Example 1. Bounding the sextet–quartet gap: MnH₂ with its Mn–H3 bond stretched to 2.60 Å, in 6-31G

MnH₂, bent to 120°, with its Mn–H3 bond stretched from 1.67 to 2.60 Å. Its nuclei are fixed at these points, in Å:
Mn 0.076 0.038 0
H2 −0.902 1.392 0
H3 −0.989 −2.334 0
We keep 9 electrons in 22 localized ROHF/6-31G orbitals of the sextet, and freeze 18 core electrons. Filled in Hartree–Fock: 1 = σ(Mn–H2), 2 = σ(Mn–H3). Half filled: 3 = d(Mn), 4 = dxz(Mn), 5 = dyz(Mn), 6 = d′(Mn), 7 = d′′(Mn). Empty: 8 = σ*(H2–Mn–H3). Outer (empty, and beyond the valence shells): 9–20 = s, px, py, pz, px′, py′, pz′, dxy, dyz, dz², dxz, dx²−y² on Mn; 21 = s on H2; 22 = s on H3.

H is the Hamiltonian in these orbitals, defined by its integrals rounded to doubles, and E(sextet) and E(quartet) are its lowest energies at those spins, in this finite basis and not the continuum. Energies are in millihartree, measured from the Hartree–Fock energy, rounded to −1150.75902 hartree. Hartree–Fock means the solution that our iterations reach, which need not be the lowest. Bounds are proved, rounding errors included, and other numbers are only computed. The bounds on each energy are rounded outwards, and their sums and differences come from the printed numbers. A solve can stop short of its optimum, usually by under 0.1 millihartree, so two solves of the same program can differ slightly. We want D = E(quartet) − E(sextet).

On the diagonal of the Fock matrix, the highest occupied orbitals are σ(Mn–H3)↓ at −299, σ(Mn–H3)↑ at −309 and σ(Mn–H2)↓ at −413, and the lowest empty ones are σ*(H2–Mn–H3)↑ at 115, outer pz(Mn)↑ at 126 and σ*(H2–Mn–H3)↓ at 148. For E(quartet), the part of Hartree–Fock below is played by a low determinant that we get from it by removing 2↑ and adding 8↓.

A lower bound L comes from a semidefinite program that writes H − L as a sum of squares, plus terms that vanish at this electron number and spin. The P, Q and G conditions supply the squares O†O in which O is a sum of terms a_p a_q (P), of terms a†_p a†_q (Q), or of terms a†_p a_q and a constant (G). The T2′ condition supplies (C + u)†(C + u) + (C + v)(C + v)†, whose three-body parts cancel. Here C is a sum of cubic terms a†_p a_q a_r, and u and v are sums of single annihilators. We take the state with S_z = S, and use the terms of T2′ that change S_z by ½. The dual program minimizes the energy over one- and two-electron density matrices that give the vanishing terms a zero mean and no allowed square a negative one. No real state need have these relaxed density matrices. A square's mean is a quadratic form in its coefficients, so each condition says that this form's matrix has no negative eigenvalue. To write it, we normal-order the terms with respect to Hartree–Fock, and count distinct products of spin-orbital operators as orthonormal.

Upper bounds come from selected-CI trial states. For each energy we try two or more choices of orbitals and starting point, suggested by a rough solve with T2′ in full, and keep the most promising.

Errors don't cancel when we bound each energy separately: a lower bound on D needs lower bounds on the energies that it adds and upper bounds on those that it subtracts. We first compute a series of bounds on each energy, from cheap to costly. To see which of them matter for D, we then start from the cheapest and bring in the others one at a time. Each step goes where the slack is, as judged from the bounds already in use. We estimate each energy as its trial state's plus the second-order perturbation correction, and a bound's slack as its distance from that estimate. If a lower bound passes the estimate, we measure the slack from that bound instead. Where a second-order correction has too many terms to sum, we estimate it from a random sample of them. Until the sign of D is proved, we aim to prove the sign of its present estimate. A lower bound is raised by allowing T2′ on more index triples pqr, with any u and v. Occupied means filled or half filled in Hartree–Fock, and outer orbitals are the empty ones beyond the valence shells. We give the lowest eigenvalue of that T2′ matrix at the previous lower bound's relaxed density matrices, in thousandths. A negative eigenvalue is a violation, and any above −0.05 is shown as 0.

We start with the smallest trial states, and the lower bounds from P, Q and G alone:
energy | determinants | in | upper bound | correction | estimate | lower bound
E(sextet) | 2,000 | natural orbitals | −88.82 | −6.53 | −95.35 | −108.66
E(quartet) | 2,000 | natural orbitals | 15.57 | −64.58 | −49.01 | −73.23
So D ≥ −73.23 + 88.82 = 15.59 and D ≤ 15.57 + 108.66 = 124.23, and we estimate D ≈ 46.34.

That already proves that the sextet lies below the quartet. We go on to narrow the interval.

Step 1. The slack that we can reduce is 13.31 below E(sextet), 6.53 above E(sextet), 24.22 below E(quartet) and 64.58 above E(quartet).
We take the next trial state for E(quartet), of about 40,000 determinants. Then E(quartet) ≤ −33.05, which gains 48.62, and the correction of −4.78 makes the estimate −37.83.
So D ≤ −33.05 + 108.66 = 75.61.

Step 2. The slack that we can reduce is 13.31 below E(sextet), 6.53 above E(sextet), 35.40 below E(quartet) and 4.78 above E(quartet).
We take the next lower bound on E(quartet), which allows T2′ on the 1408 triples with q and r occupied, where the lowest eigenvalue is −58.2. Then E(quartet) ≥ −53.74, which gains 19.49.
So D ≥ −53.74 + 88.82 = 35.08.

Step 3. The slack that we can reduce is 13.31 below E(sextet), 6.53 above E(sextet), 15.91 below E(quartet) and 4.78 above E(quartet).
We take the next lower bound on E(quartet), which allows T2′ on the 7904 triples with at least one index occupied, where the lowest eigenvalue is −23.2. Then E(quartet) ≥ −41.25, which gains 12.49.
So D ≥ −41.25 + 88.82 = 47.57.

Step 4. The slack that we can reduce is 13.31 below E(sextet), 6.53 above E(sextet), 3.42 below E(quartet) and 4.78 above E(quartet).
We take the next lower bound on E(sextet), which allows T2′ on the 1078 triples with q and r occupied, where the lowest eigenvalue is −6.4. Then E(sextet) ≥ −104.65, which gains 4.01.
So D ≤ −33.05 + 104.65 = 71.60.

Step 5. The slack that we can reduce is 9.30 below E(sextet), 6.53 above E(sextet), 3.42 below E(quartet) and 4.78 above E(quartet).
We take the next lower bound on E(sextet), which allows T2′ on the 7273 triples with at least one index occupied, where the lowest eigenvalue is −18.8. Then E(sextet) ≥ −96.52, which gains 8.13.
So D ≤ −33.05 + 96.52 = 63.47.

Step 6. The slack that we can reduce is 1.17 below E(sextet), 6.53 above E(sextet), 3.42 below E(quartet) and 4.78 above E(quartet).
We take the next trial state for E(sextet), of about 10,000 determinants. Then E(sextet) ≤ −93.46, which gains 4.64, and the correction of −1.93 makes the estimate −95.39.
So D ≥ −41.25 + 93.46 = 52.21.

Step 7. The slack that we can reduce is 1.13 below E(sextet), 1.93 above E(sextet), 3.42 below E(quartet) and 4.78 above E(quartet).
We take the next trial state for E(quartet), of about 200,000 determinants. Then E(quartet) ≤ −36.98, which gains 3.93, and the correction of −1.09 makes the estimate −38.07.
So D ≤ −36.98 + 96.52 = 59.54.

Step 8. The slack that we can reduce is 1.13 below E(sextet), 1.93 above E(sextet), 3.18 below E(quartet) and 1.09 above E(quartet).
We take the next lower bound on E(quartet), which allows T2′ on all 10648 triples, where the lowest eigenvalue is −0.4. Then E(quartet) ≥ −40.55, which gains 0.70.
So D ≥ −40.55 + 93.46 = 52.91.

Step 9. The slack that we can reduce is 1.13 below E(sextet), 1.93 above E(sextet) and 1.09 above E(quartet).
We take the next trial state for E(sextet), of about 100,000 determinants. Then E(sextet) ≤ −95.21, which gains 1.75, and the correction of −0.32 makes the estimate −95.53.
So D ≥ −40.55 + 95.21 = 54.66.

Step 10. The slack that we can reduce is 0.99 below E(sextet), 0.32 above E(sextet) and 1.09 above E(quartet).
We take the next trial state for E(quartet), of about 1.7 million determinants. Then E(quartet) ≤ −38.13, which gains 1.15, and the correction of −0.11 makes the estimate −38.24.
So D ≤ −38.13 + 96.52 = 58.39.

Step 11. The slack that we can reduce is 0.99 below E(sextet) and 0.32 above E(sextet).
We take the next lower bound on E(sextet), which allows T2′ on all 10648 triples, where the lowest eigenvalue is −0.6. Then E(sextet) ≥ −96.00, which gains 0.52.
So D ≤ −38.13 + 96.00 = 57.87.

Step 12. The slack that we can reduce is 0.32 above E(sextet).
We take the next trial state for E(sextet), of about 500,000 determinants. Then E(sextet) ≤ −95.45, which gains 0.24, and the correction of −0.03 makes the estimate −95.48.
So D ≥ −40.55 + 95.45 = 54.90.

In the end 54.90 ≤ D ≤ 57.87, which is about 1.49 to 1.57 eV. The estimated slack that remains is 2.83 in the lower bounds and 0.14 in the upper bounds.

From the best trial state for E(sextet) to that for E(quartet), the occupations that change most are σ(Mn–H3) by −0.70, σ*(H2–Mn–H3) by +0.61, σ(Mn–H2) by −0.12 and outer px(Mn) by +0.09.

Example 2. Bounding the doublet–quartet gap: H₆⁻ as a pentagonal pyramid with edges of 1.60 Å, in cc-pVDZ

The definitions and methods carry over from above, with every symbol now referring to this example.

H₆⁻, as a pentagonal pyramid (apex last) with edges of 1.60 Å. Its nuclei are fixed at these points, in Å:
H1 1.101 −0.14 −0.8
H2 −0.421 −0.14 −1.294
H3 −1.361 −0.14 0
H4 −0.421 −0.14 1.294
H5 1.101 −0.14 0.8
H6 0 0.701 0
We keep all 7 electrons in 30 localized ROHF/cc-pVDZ orbitals of the doublet. Filled in Hartree–Fock: 1 = σ(H1–H2–H3), 2 = σ(H1–H5), 3 = σ(H3–H4). Half filled: 4 = s(H6). Empty: 5 = s(H1) − s(H2) + s(H4) − s(H5), 6 = σ*(H2–H3–H4). Outer (empty, and beyond the valence shells): 7–10 = s, px, py, pz on H1; 11–14 = s, px, py, pz on H2; 15–18 = s, px, py, pz on H3; 19–22 = s, px, py, pz on H4; 23–26 = s, px, py, pz on H5; 27–30 = s, px, py, pz on H6.

H is the Hamiltonian in these orbitals, defined by its integrals rounded to doubles, and E(doublet) and E(quartet) are its lowest energies at those spins, in this finite basis and not the continuum. Energies are in millihartree, measured from the Hartree–Fock energy, rounded to −3.00492 hartree. We want D = E(quartet) − E(doublet).

On the diagonal of the Fock matrix, the highest occupied orbitals are s(H6)↑ at −83, σ(H1–H5)↓ at −178 and σ(H3–H4)↓ at −179, and the lowest empty ones are s(H1) − s(H2) + s(H4) − s(H5)↑ at 419, σ*(H2–H3–H4)↑ at 419 and s(H6)↓ at 419. For E(quartet), the part of Hartree–Fock below is played by a low determinant that we get from it by removing 2↓ and adding 5↑.

We start with the smallest trial states, and the lower bounds from P, Q and G alone:
energy | determinants | in | upper bound | correction | estimate | lower bound
E(doublet) | 1,000 | natural orbitals | −122.82 | −29.73 | −152.55 | −186.76
E(quartet) | 2,000 | localized orbitals | 0.54 | −28.09 | −27.55 | −64.66
So D ≥ −64.66 + 122.82 = 58.16 and D ≤ 0.54 + 186.76 = 187.30, and we estimate D ≈ 125.00.

That already proves that the doublet lies below the quartet. We go on to narrow the interval.

Step 1. The slack that we can reduce is 34.21 below E(doublet), 29.73 above E(doublet), 37.11 below E(quartet) and 28.09 above E(quartet).
We take the next lower bound on E(quartet), which allows T2′ on the 2000 triples with at least two indices occupied, where the lowest eigenvalue is −21.7. Then E(quartet) ≥ −56.62, which gains 8.04.
So D ≥ −56.62 + 122.82 = 66.20.

Step 2. The slack that we can reduce is 34.21 below E(doublet), 29.73 above E(doublet), 29.07 below E(quartet) and 28.09 above E(quartet).
We take the next lower bound on E(doublet), which allows T2′ on the 1312 triples with at least two indices occupied, where the lowest eigenvalue is −35.9. Then E(doublet) ≥ −175.88, which gains 10.88.
So D ≤ 0.54 + 175.88 = 176.42.

Step 3. The slack that we can reduce is 23.33 below E(doublet), 29.73 above E(doublet), 29.07 below E(quartet) and 28.09 above E(quartet).
We take the next trial state for E(doublet), of about 5,000 determinants. Then E(doublet) ≤ −145.43, which gains 22.61, and the correction of −10.86 makes the estimate −156.29.
So D ≥ −56.62 + 145.43 = 88.81.

Step 4. The slack that we can reduce is 19.59 below E(doublet), 10.86 above E(doublet), 29.07 below E(quartet) and 28.09 above E(quartet).
We take the next lower bound on E(quartet), which allows T2′ on the 11375 triples with at least one index occupied, where the lowest eigenvalue is −14.8. Then E(quartet) ≥ −43.71, which gains 12.91.
So D ≥ −43.71 + 145.43 = 101.72.

Step 5. The slack that we can reduce is 19.59 below E(doublet), 10.86 above E(doublet), 16.16 below E(quartet) and 28.09 above E(quartet).
We take the next trial state for E(quartet), of about 20,000 determinants. Then E(quartet) ≤ −25.77, which gains 26.31, and the correction of −8.94 makes the estimate −34.71.
So D ≤ −25.77 + 175.88 = 150.11.

Step 6. The slack that we can reduce is 19.59 below E(doublet), 10.86 above E(doublet), 9.00 below E(quartet) and 8.94 above E(quartet).
We take the next lower bound on E(doublet), which allows T2′ on the 9424 triples with at least one index occupied, where the lowest eigenvalue is −16.0. Then E(doublet) ≥ −161.35, which gains 14.53.
So D ≤ −25.77 + 161.35 = 135.58.

Step 7. The slack that we can reduce is 5.06 below E(doublet), 10.86 above E(doublet), 9.00 below E(quartet) and 8.94 above E(quartet).
We take the next trial state for E(doublet), of about 50,000 determinants. Then E(doublet) ≤ −154.51, which gains 9.08, and the correction of −3.12 makes the estimate −157.63.
So D ≥ −43.71 + 154.51 = 110.80.

Step 8. The slack that we can reduce is 3.72 below E(doublet), 3.12 above E(doublet), 9.00 below E(quartet) and 8.94 above E(quartet).
We take the next lower bound on E(quartet), which allows T2′ on all 27000 triples, where the lowest eigenvalue is −0.9. Then E(quartet) ≥ −41.95, which gains 1.76.
So D ≥ −41.95 + 154.51 = 112.56.

Step 9. The slack that we can reduce is 3.72 below E(doublet), 3.12 above E(doublet) and 8.94 above E(quartet).
We take the next trial state for E(quartet), of about 400,000 determinants. Then E(quartet) ≤ −34.71, which gains 8.94, and the correction of −0.52 makes the estimate −35.23.
So D ≤ −34.71 + 161.35 = 126.64.

Step 10. The slack that we can reduce is 3.72 below E(doublet), 3.12 above E(doublet) and 0.52 above E(quartet).
We take the next lower bound on E(doublet), which allows T2′ on all 27000 triples, where the lowest eigenvalue is −1.3. Then E(doublet) ≥ −158.89, which gains 2.46.
So D ≤ −34.71 + 158.89 = 124.18.

Step 11. The slack that we can reduce is 3.12 above E(doublet) and 0.52 above E(quartet).
We take the next trial state for E(doublet), of about 960,000 determinants. Then E(doublet) ≤ −156.91, which gains 2.40, and the correction of −0.19 makes the estimate −157.10.
So D ≥ −41.95 + 156.91 = 114.96.

Step 12. The slack that we can reduce is 0.52 above E(quartet).
We take the next trial state for E(quartet), of about 850,000 determinants. Then E(quartet) ≤ −35.05, which gains 0.34, and the correction of −0.18 makes the estimate −35.23.
So D ≤ −35.05 + 158.89 = 123.84.

In the end 114.96 ≤ D ≤ 123.84, which is about 3.13 to 3.37 eV. The estimated slack that remains is 8.51 in the lower bounds and 0.37 in the upper bounds.

From the best trial state for E(doublet) to that for E(quartet), the occupations that change most are s(H1) − s(H2) + s(H4) − s(H5) by +0.49, σ*(H2–H3–H4) by +0.48, σ(H1–H5) by −0.36, σ(H1–H2–H3) by −0.34, σ(H3–H4) by −0.29 and s(H6) by −0.08.